Bounds on the lowest ²Σu⁺ and ⁴Σu⁺ levels of Li₂³⁺ beside a charge −1/2 (line, R = 1.25 bohr)

Three electrons move in the continuum around fixed point charges: Li(1), X and Li(2) lie on a line in that order, with spacing R, where R = 1.25. In atomic units Ĥ = h₁ + h₂ + h₃ + 1/r₁₂ + 1/r₁₃ + 1/r₂₃, with h = −∇²/2 − 3/r_Li(1) + (1/2)/r_X − 3/r_Li(2). Energies omit the Coulomb energy among the centres, −2·(3/2)/1.25 + 9/2.5 = 1.2. The point group is D∞h, of whose rotations about the z axis only multiples of 45° are used to sort the states. In each of the sectors ²Σu⁺ (transforming like z) and ⁴Σu⁺, the levels are E₀ ≤ E₁ ≤ …, with each multiplet counted once. Enclose E₀.

Bounds are rounded outwards (lower ones and ρ down, upper ones up). Percentage gaps come from the printed numbers.

The simplest bound drops the negative charge, which only repels the electrons, and unites the other centres. With the hydrogen-like g_A = −∇²/2 − 6/r_A, h ≥ (1/2)g_Li(1) + (1/2)g_Li(2), so dropping the electrons' own repulsion and filling each g's shells gives at least −40.5 for doublets (1s² 2s) and −27 for quartets (1s 2s 2p). The states of h below −0.89 are counted by the eigenvalues above 1 of its Birman–Schwinger kernel. Expanding that in 1950 Sturmians, with a bound on the rest, shows that eigenvalue number 24 is at most 0.958, so there are only 23: 5×σg + 4×σu + 3×πu + 2×πg + δg + δu. Gaussian orbitals |i⟩ approximate those, and 2×σu + πu + 2×σg + πg more allow for correlation. Bounds on their residuals prove h ≥ Σ eᵢ|i⟩⟨i| − 0.89(1 − P), where P projects on all 31. These are the main ones used below, with their radius about the centre of |charge|, their mean inverse distance from each kind of centre (which shows where they sit) and their e:

orbital | √⟨r²⟩ | ⟨1/r_Li(1)⟩ | ⟨1/r_X⟩ | e
1σg | 1.36 | 1.68 | 0.81 | −5.324
1σu | 1.38 | 1.71 | 0.79 | −5.282
2σg | 1.50 | 0.73 | 0.95 | −2.214
1πu | 1.89 | 0.59 | 0.65 | −2.076
3σg | 2.6 | 0.54 | 0.50 | −1.793
2σu | 2.7 | 0.55 | 0.43 | −1.724
1πg | 2.2 | 0.59 | 0.54 | −1.719
1δg | 2.8 | 0.39 | 0.42 | −1.261
4σg | 3.4 | 0.39 | 0.44 | −1.145
5σg | 4.6 | 0.30 | 0.30 | −0.967

Without repulsion a configuration has its bare energy, the sum of its e. Bazley's projection restores part of the repulsion: by Cauchy–Schwarz, 1/r₁₂ is at least the operator that is (Q r₁₂ Q)⁻¹ on a set Q of orbital pairs and 0 elsewhere. One use of it is to split Ĥ into pairs, as half the sum of hᵢ + hⱼ + 2/rᵢⱼ. Each term is then above −9.808 (³Σu⁺) as a triplet and −9.809 (¹Σg⁺) as a singlet. That gives (3/4)(−9.808 − 9.809) ≥ −14.713 for doublets, which have on average 3/2 pairs of each kind, and (3/2)(−9.808) ≥ −14.712 for quartets, whose three pairs are all triplets. With the three projected repulsions kept together, a state with an electron outside P is only known to lie above the other two electrons' bound plus that electron's −0.89. That is a ceiling on the bounds, at −10.207 − 0.89 = −11.097 for doublets and −10.206 − 0.89 = −11.096 for quartets. With all pairs in Q, the sectors with the lowest bounds are:

sector | lowest configuration | bare | configurations | E₀ ≥
²Σu⁺ | (1σg)² 1σu | −5.324 − 5.324 − 5.282 = −15.930 | 757 | −13.572
²Σg⁺ | 1σg (1σu)² | −5.324 − 5.282 − 5.282 = −15.888 | 758 | −13.511
²Πu | (1σg)² 1πu | −5.324 − 5.324 − 2.076 = −12.724 | 974 | −11.263
²Πg | 1σg 1σu 1πu | −5.324 − 5.282 − 2.076 = −12.682 | 972 | −11.243
²Δg | (1σg)² 1δg | −5.324 − 5.324 − 1.261 = −11.909 | 591 | ceiling
⁴Σu⁺ | 1σg 1σu 2σg | −5.324 − 5.282 − 2.214 = −12.820 | 312 | −11.314
⁴Πg | 1σg 1σu 1πu | −5.324 − 5.282 − 2.076 = −12.682 | 456 | −11.270
⁴Σg⁺ | 1σg 1σu 2σu | −5.324 − 5.282 − 1.724 = −12.330 | 302 | ceiling
⁴Πu | 1σg 1σu 1πg | −5.324 − 5.282 − 1.719 = −12.325 | 447 | ceiling
⁴Δu | 1σg 1σu 1δg | −5.324 − 5.282 − 1.261 = −11.867 | 266 | ceiling

The next bare energies in ²Σu⁺ are 1σg 1σu 2σg at −12.820, 1σg 1σu 3σg at −12.399 and (1σg)² 2σu at −12.372. The next bare energies in ⁴Σu⁺ are 1σg 1σu 3σg at −12.399, 1σg 1σu 4σg at −11.751 and 1σg 1σu 5σg at −11.573. With Q limited to pairs of the lowest orbitals (28 s in all), the ceiling and the first two levels' bounds are:

orbitals | ²Σu⁺ ceiling | E₀ ≥ | E₁ ≥ | ⁴Σu⁺ ceiling | E₀ ≥ | E₁ ≥
2 | −11.109 | −13.783 | −12.432 | −11.107 | −12.432 | −12.011
3 | −11.107 | −13.765 | −12.009 | −11.105 | −12.009 | −11.382
5 | −11.107 | −13.764 | −12.009 | −11.105 | −12.009 | −11.382
7 | −11.103 | −13.738 | −11.400 | −11.102 | −11.390 | −11.358
12 | −11.103 | −13.730 | −11.357 | −11.101 | −11.363 | −11.357
23 | −11.102 | −13.718 | −11.308 | −11.100 | −11.359 | −11.133
27 | −11.100 | −13.662 | −11.263 | −11.098 | −11.328 | −11.119
31 | −11.097 | −13.572 | −11.242 | −11.096 | −11.314 | −11.102

For a normalized ψ of K symmetrized correlated Gaussians, λ = ⟨Ĥ⟩ is an upper bound and r = (Ĥ − λ)ψ is the residual. If λ < ρ ≤ E₁, then (Ĥ − E₀)(Ĥ − ρ) ≥ 0, which gives Temple's E₀ ≥ λ − ‖r‖²/(ρ − λ). Even with half its kinetic energy, h is certified to stay above −11.6. So with T the electrons' kinetic energy and any s > 0, Ĥ + c ≥ (T + s)/2 for c = 34.8 + s/2. Dividing the product by Ĥ + c discounts the residual's short wavelengths, and gives the weighted bound E₀ ≥ λ − μ(ρ + c)/(ρ − λ) for a certified μ ≥ 2⟨r|(T + s)⁻¹|r⟩. Both norms are rounded up far enough to cover the rounding of λ.

²Σu⁺ has ρ = −11.242, s = 10 and c = 39.8:

K | λ | ‖r‖² | μ | Temple's bound | weighted bound | seconds
2 | −12.560 | 63.7 | 1.27 | −60.9 | −40.078 | 0.2
4 | −13.176 | 48.6 | 0.409 | −38.4 | −19.216 | 0.4
8 | −13.354 | 35.3 | 0.132 | −30.1 | −15.139 | 0.8
16 | −13.404 | 20.4 | 0.0329 | −22.84 | −13.839 | 1.9
32 | −13.4175 | 10.5 | 0.00629 | −18.25 | −13.5001 | 5.6
64 | −13.4199 | 4.82 | 0.00111 | −15.64 | −13.4345 | 21
128 | −13.42034 | 1.93 | 0.000150 | −14.307 | −13.42231 | 75

In the last row ρ − λ = 2.17834, so the weighted bound subtracts 0.000150·28.558/2.17834 ≤ 0.00197.

⁴Σu⁺ has ρ = −11.102, s = 10 and c = 39.8:

K | λ | ‖r‖² | μ | Temple's bound | weighted bound | seconds
2 | −11.071 | 45.5 | 0.395 | no bound | no bound | 0.1
4 | −11.217 | 30.1 | 0.109 | −273.0 | −38.418 | 0.3
8 | −11.268 | 15.1 | 0.0311 | −102.3 | −16.645 | 0.7
16 | −11.287 | 14.8 | 0.0189 | −91.3 | −14.219 | 1.9
32 | −11.296 | 7.56 | 0.00543 | −50.3 | −12.100 | 6.5
64 | −11.298 | 3.74 | 0.00114 | −30.4 | −11.465 | 21
128 | −11.2990 | 2.20 | 0.000226 | −22.5 | −11.3320 | 80

In the last row ρ − λ = 0.1970, so the weighted bound subtracts 0.000226·28.698/0.1970 ≤ 0.0330.

Here are the lower bounds together. In brackets is each one's gap to the best upper bound, relative to the ionization energy (the ion's ground energy, from a separate trial function, less this level's upper bound: −10.204 + 13.420 = 3.216 for ²Σu⁺) and the mean electron repulsion (1.369 for ⁴Σu⁺).

method | ²Σu⁺ | ⁴Σu⁺
united positive centres | −40.5 (842%) | −27 (1147%)
bare | −15.930 (78%) | −12.820 (111%)
pairs | −14.713 (40%) | −14.712 (249%)
Bazley, 31 orbitals | −13.572 (4.7%) | −11.314 (1.1%)
Temple | −14.307 (28%) | −22.5 (818%)
weighted | −13.42231 (0.061%) | −11.3320 (2.4%)
E₀ ∈ | [−13.42231, −13.42034] | [−11.314, −11.2990]

⁴Σu⁺ − ²Σu⁺ is in [2.10634, 2.12331], and the first row whose bound on ⁴Σu⁺ proves that order is "bare". With only ²Σg⁺ ≥ −13.511 from Bazley's projection, this does not prove ²Σu⁺ to be the lowest doublet. The lowest quartet is ⁴Σu⁺, as the same methods give ⁴Πg ≥ −11.270 and at least −11.096 in every other sector. The last trial functions have these means, which are not bounds (Σ runs over the electrons or their pairs, and equivalent centres are averaged):

state | kinetic energy | r₁₂ | Σ1/rᵢⱼ | Σ1/r_Li(1) | Σ1/r_X
²Σu⁺ | 11.609 | 2.03 | 2.347 | 4.762 | 2.395
⁴Σu⁺ | 9.989 | 2.48 | 1.369 | 3.962 | 2.226